Order of two Bloch levels at Γ in a base-centred orthorhombic lattice with space group Cmm2

A particle in the infinite continuum has H = −∇² + V, with

V = −0.8 C₁ + 0.8 C₂ + 1.5 C₃
C₁ = cos z
C₂ = sin z
C₃ = cos x cos y sin z

The coordinates are the phases bᵢ·r of the conventional cell's reciprocal basis, so ∇² = ∂x² + 1.5∂y² + 2∂z², with energies in units of ħ²b₁²/2m. Reciprocal vectors G = (h, j, l) have integer entries with h + j even, and |G|² = h² + 1.5j² + 2l².

At Bloch vector k = (0, 0, 0), sector A is even under (x, y, z) → (x, −y, z), and odd under (−x, y, z). Sector B is odd under (−x, y, z) and (x, −y, z). Bound their lowest levels, E_A and E_B, and Δ = E_B − E_A.

Bounds are rounded outwards (lower ones down, upper ones up). Percentages and bounds on Δ come from the printed numbers.

Term by term V ≥ −(0.8×1 + 0.8×1 + 1.5×1) = −3.1, and subdividing the cell proves V ≥ v = −2.44.

Sector A has symmetrized waves of kinetic energy 2.5, 4, 4.5, …, of which eleven are needed.

function | kinetic energy t | mean square
f₁ = sin x cos y | 2.5 | 1/4
f₂ = sin 2x | 4 | 1/2
f₃ = sin x cos y sin z | 4.5 | 1/8
f₄ = sin x cos y cos z | 4.5 | 1/8
f₅ = sin 2x sin z | 6 | 1/4
f₆ = sin 2x cos 2y | 10 | 1/4
f₇ = sin x cos y sin 2z | 10.5 | 1/8
f₈ = sin x cos y cos 2z | 10.5 | 1/8
f₉ = sin 2x cos 2y sin z | 12 | 1/8
f₁₀ = sin 2x cos 2z | 12 | 1/4
f₁₁ = sin 2x cos 2y cos 2z | 18 | 1/8

C₁f₁ = f₄
C₂f₁ = f₃
C₃f₁ = (1/4) f₅ + (1/4) f₉
Vf₁ = 0.8 f₃ − 0.8 f₄ + 0.375 f₅ + 0.375 f₉
C₁f₃ = (1/2) f₇
C₂f₃ = (1/2) f₁ − (1/2) f₈
C₃f₃ = (1/8) f₂ + (1/8) f₆ − (1/8) f₁₀ − (1/8) f₁₁
Vf₃ = 0.4 f₁ + 0.1875 f₂ + 0.1875 f₆ − 0.4 f₇ − 0.4 f₈ − 0.1875 f₁₀ − 0.1875 f₁₁

So f₁ has energy θ = 2.5, and squared couplings (after normalization) w₃ = 0.8²/2 = 0.32, w₄ = 0.8²/2 = 0.32, w₅ = 0.375² = 0.140625 and w₉ = 0.375²/2 = 0.0703125. Orthogonal to f₁ and f₃, H ≥ t + v ≥ 4 − 2.44 = 1.56. So E = 1.49 is a lower bound if the Schur complement of H − E on f₁ and f₃ is nonnegative. Each other function lowers that by at most the product of its couplings over t + v − E, which leaves 1/4 × [[a, b], [b, c]], with
a = 1.01 − 0.32/0.57 − 0.140625/2.07 − 0.0703125/8.07 ≥ 0.371
c = 1.505 − 0.0703125/0.07 − (9/256)/6.07 − 0.16/6.57 − (9/256)/8.07 − (9/512)/14.07 ≥ 0.464
b = 0.4
As a > 0 and ac ≥ b², E_A ≥ 1.49. From above, f₁ + u f₃ has energy (2.5 + 0.8 u + 2.25 u²)/(1 + 0.5 u²), and u = −0.37 gives E_A ≤ 2.36.

Sector B starts at t = 2.5, 4.5, 4.5, …, of which seven are needed.

function | t | mean square
g₁ = sin x sin y | 2.5 | 1/4
g₂ = sin x sin y cos z | 4.5 | 1/8
g₃ = sin x sin y sin z | 4.5 | 1/8
g₄ = sin x sin y cos 2z | 10.5 | 1/8
g₅ = sin x sin y sin 2z | 10.5 | 1/8
g₆ = sin 2x sin 2y sin z | 12 | 1/8
g₇ = sin 2x sin 2y sin 2z | 18 | 1/8

C₁g₁ = g₂
C₂g₁ = g₃
C₃g₁ = (1/4) g₆
Vg₁ = −0.8 g₂ + 0.8 g₃ + 0.375 g₆
C₁g₂ = (1/2) g₁ + (1/2) g₄
C₂g₂ = (1/2) g₅
C₃g₂ = (1/8) g₇
Vg₂ = −0.4 g₁ − 0.4 g₄ + 0.4 g₅ + 0.1875 g₇

Here θ = 2.5, and w₂ = 0.8²/2 = 0.32, w₃ = 0.8²/2 = 0.32 and w₆ = 0.375²/2 = 0.0703125. Keeping g₁ and g₂, with E = 1.63 below 4.5 − 2.44:
a = 0.87 − 0.32/0.43 − 0.0703125/7.93 ≥ 0.116
c = 1.435 − 0.16/6.43 − (9/512)/13.93 ≥ 1.408
b = −0.4
As a > 0 and ac ≥ b², E_B ≥ 1.63. From above, g₁ + u g₂ has energy (2.5 − 0.8 u + 2.25 u²)/(1 + 0.5 u²), and u = 0.37 gives E_B ≤ 2.36.

So far −0.73 ≤ Δ ≤ 0.87, which leaves the order open. Now let P project on a sector's n functions of least kinetic energy, listed above or not. Ritz's upper bound ignores the rest. Schur's lower bound keeps the couplings to them, but lowers V to −2.44 among them. Aronszajn's lowers W = V + 2.44 ≥ 0 to WP(PWP)⁻¹PW, and also bounds the second level, which Temple's inequality needs.

sector | n | Ritz (upper) | Schur | Aronszajn | Temple | (upper − best lower)/splitting | time
A | 1 | 2.50 | 1.42 | 1.55 | no bound | 1989% | 4 ms
A | 4 | 2.22 | 2.08 | 2.10 | 1.93 | 251% | 17 ms
A | 10 | 2.170 | 2.156 | 2.157 | 2.104 | 27% | 16 ms
A | 24 | 2.15986 | 2.15972 | 2.15972 | 2.15853 | 0.29% | 5 ms
A | 54 | 2.15974372 | 2.15974358 | 2.15974358 | 2.15974097 | 0.00029% | 18 ms
B | 1 | 2.50 | 1.44 | 1.60 | no bound | 1884% | 4 ms
B | 3 | 2.220 | 2.203 | 2.204 | 2.171 | 33% | 4 ms
B | 7 | 2.2146 | 2.2053 | 2.2056 | 2.1835 | 19% | 3 ms
B | 16 | 2.207537 | 2.207515 | 2.207516 | 2.207375 | 0.044% | 5 ms
B | 36 | 2.2075193 | 2.2075181 | 2.2075181 | 2.2075068 | 0.0025% | 7 ms
B | 81 | 2.20751827 | 2.20751826 | 2.20751826 | 2.20751826 | 2.1×10⁻⁵% | 15 ms

Hence 0.04777454 ≤ Δ ≤ 0.04777469, and A is lower. Among all the levels at this k (uncertified), E_A is band 4 and E_B is band 6.

First-order perturbation theory gives Δ = 0, missing the splitting. Second order gives 2.5 − 0.64/2 − 0.140625/3.5 − 0.0703125/9.5 ≈ 2.1324 for A, which is provably too low, by about 57% of |Δ|. For B it gives 2.5 − 0.64/2 − 0.0703125/9.5 ≈ 2.1726, which is provably too low, by about 73% of |Δ|.

Against E_A ≈ 2.15974, at n = 10 the Ritz value, 2.16927, is 0.00953 too high and the Schur bound, 2.15691, is 0.00283 too low. The omitted part of the state has mean kinetic energy 12.2 and mean potential −0.3 (uncertified), where the bound assumes −2.44. Giving every omitted function the least of their kinetic energies, 12, makes the Schur bound 2.15658, which multiplies its error by 1.1. Using the floor −3.1 instead makes the Schur bound 2.15570, which multiplies its error by 1.4.